A Delsarte–Yudin test of an extended cyclic code of length 27 and dimension 7 over GF(3) as a ground state of 1/r² on S⁵³

N = 2187 classical particles lie on the unit sphere in ℝ⁵⁴, and r is the chord between two. The energy E sums 1/r² over all 2390391 pairs, and E₀ is its minimum. The candidate is the sequences of length 26 over GF(3) that obey the linear recurrence with characteristic polynomial z⁷ + 2z⁶ + z⁴ + z³ + 1, each followed by its sum, with each symbol replaced by a vertex of an equilateral triangle centred at 0 and the whole vector normalized.

Bounds are rounded outwards (lower ones down, upper ones up). Unlike other decimals, differences from a bound (also as percentages) use its printed value, and shares of the slack are rounded so that they add up.

Words that differ in w places have the inner product 1 − (1/18)w. The code is linear, and listing it gives each word's partners as 702 at w = 15, 780 at w = 18, 702 at w = 21, 2 at w = 27.

With t = x·y = 1 − r²/2, a pair has f(t) = 1/(2 − 2t). The zonal polynomials of S⁵³ are P₁ = t, P₂ = (54t² − 1)/53, P₃ = (56t³ − 3t)/53, P₄ = (3248t⁴ − 336t² + 3)/2915, P₅ = (696t⁵ − 116t³ + 3t)/583, … Decimals are calculated from unrounded values, and then rounded.
t | partners n | f | P₂ | P₃ | P₄ | P₅
−1/2 | 2 | 1/3 | 25/106 | −11/106 | 122/2915 | −35/2332
−1/6 | 702 | 3/7 | 1/106 | 13/2862 | −62/47223 | −17/188892
0 | 780 | 1/2 | −1/53 | 0 | 3/2915 | 0
1/6 | 702 | 3/5 | 1/106 | −13/2862 | −62/47223 | 17/188892
So E/N = ½ Σ n f = 58418/105. The candidate's structure factors S_k = 1 + Σ n P_k are S₁ = 0, S₂ = 0, S₃ = 42/53, S₄ = 377/8745, S₅ = 1131/1166, so it's a 2-design. Any configuration's S_k are sums of squares, and for h = Σ c_k P_k,
2E/N = 2187c₀ − h(1) + Σ n (f − h) + Σ_(k≥1) c_k S_k.
A bound needs h ≤ f and c₁, c₂, … ≥ 0.

Interpolating f at its own −1/2, −1/2, −1/6, −1/6, 0, 0, 1/6, 1/6 gives Newton coefficients 1/3, 2/9, 4/21, 8/49, 8/49, 8/49, 48/245, 288/1225, and h = 0.5097975 + 0.5292829 P₁ + 0.5477202 P₂ + 0.5606601 P₃ + 0.5533978 P₄ + 0.496774 P₅ + 0.3621003 P₆ + (99693/607600) P₇. It proves E₀/N ≥ 555.601, and misses the candidate by (c₃S₃ + c₄S₄ + c₅S₅ + c₆S₆ + c₇S₇)/2 ≈ 0.76.

In an ideal 4-design, the 2186 partners would have Σt = −1, Σt² = 79/2, Σt³ = −1, Σt⁴ = 131/112. Radau quadrature puts them at −1 and the roots of 4312t² + 58t − 77, that is at −1, −0.1405, 0.1271, with weights 0.47, 1039.84, 1145.7. Let h touch f nearby. The divided differences of f at −1, −1/7, −1/7, 1/7, 1/7 are
order 0: 1/4, 7/16, 7/16, 7/12, 7/12
order 1: 7/32, 49/128, 49/96, 49/72
order 2: 49/256, 343/768, 343/576
order 3: 343/1536, 2401/4608
order 4: 2401/9216
Newton's products expand as
t + 1 = 1 + P₁
(t + 1)(t + 1/7) = 61/378 + (8/7) P₁ + (53/54) P₂
(t + 1)(t + 1/7)² = 13/294 + (141/392) P₁ + (53/42) P₂ + (53/56) P₃
(t + 1)(t + 1/7)²(t − 1/7) = 17/49392 + (13/343) P₁ + (5671/25578) P₂ + (53/49) P₃ + (2915/3248) P₄
So h = 0.5096021 + (19453/36864) P₁ + 0.5274163 P₂ + (18179/36864) P₃ + 0.2338149 P₄. The slack f − h = (2401/9216)(t + 1)(t + 1/7)²(t − 1/7)²/(1 − t) is nonnegative on [−1, 1). Hence E₀/N ≥ (2187c₀ − h(1))/2 ≈ (2187 × 0.5096021 − 55/24)/2, and
556.104 ≤ E₀/N ≤ 556.362.

These bounds differ by 0.258, which is 30% of the 0.854 saved over random positions. Of the slack, 1.8% comes from t = −1/2, 1.4% from t = −1/6, 16.4% from t = 0, 2.7% from t = 1/6, 75.8% from S₃ and 1.9% from S₄.

Lower degrees give 546 (degree 1, contacts at −0.0005), 551.2 (degree 2, contacts at −1, 0.018) and 556.05 (degree 3, contacts at −0.147, 0.123).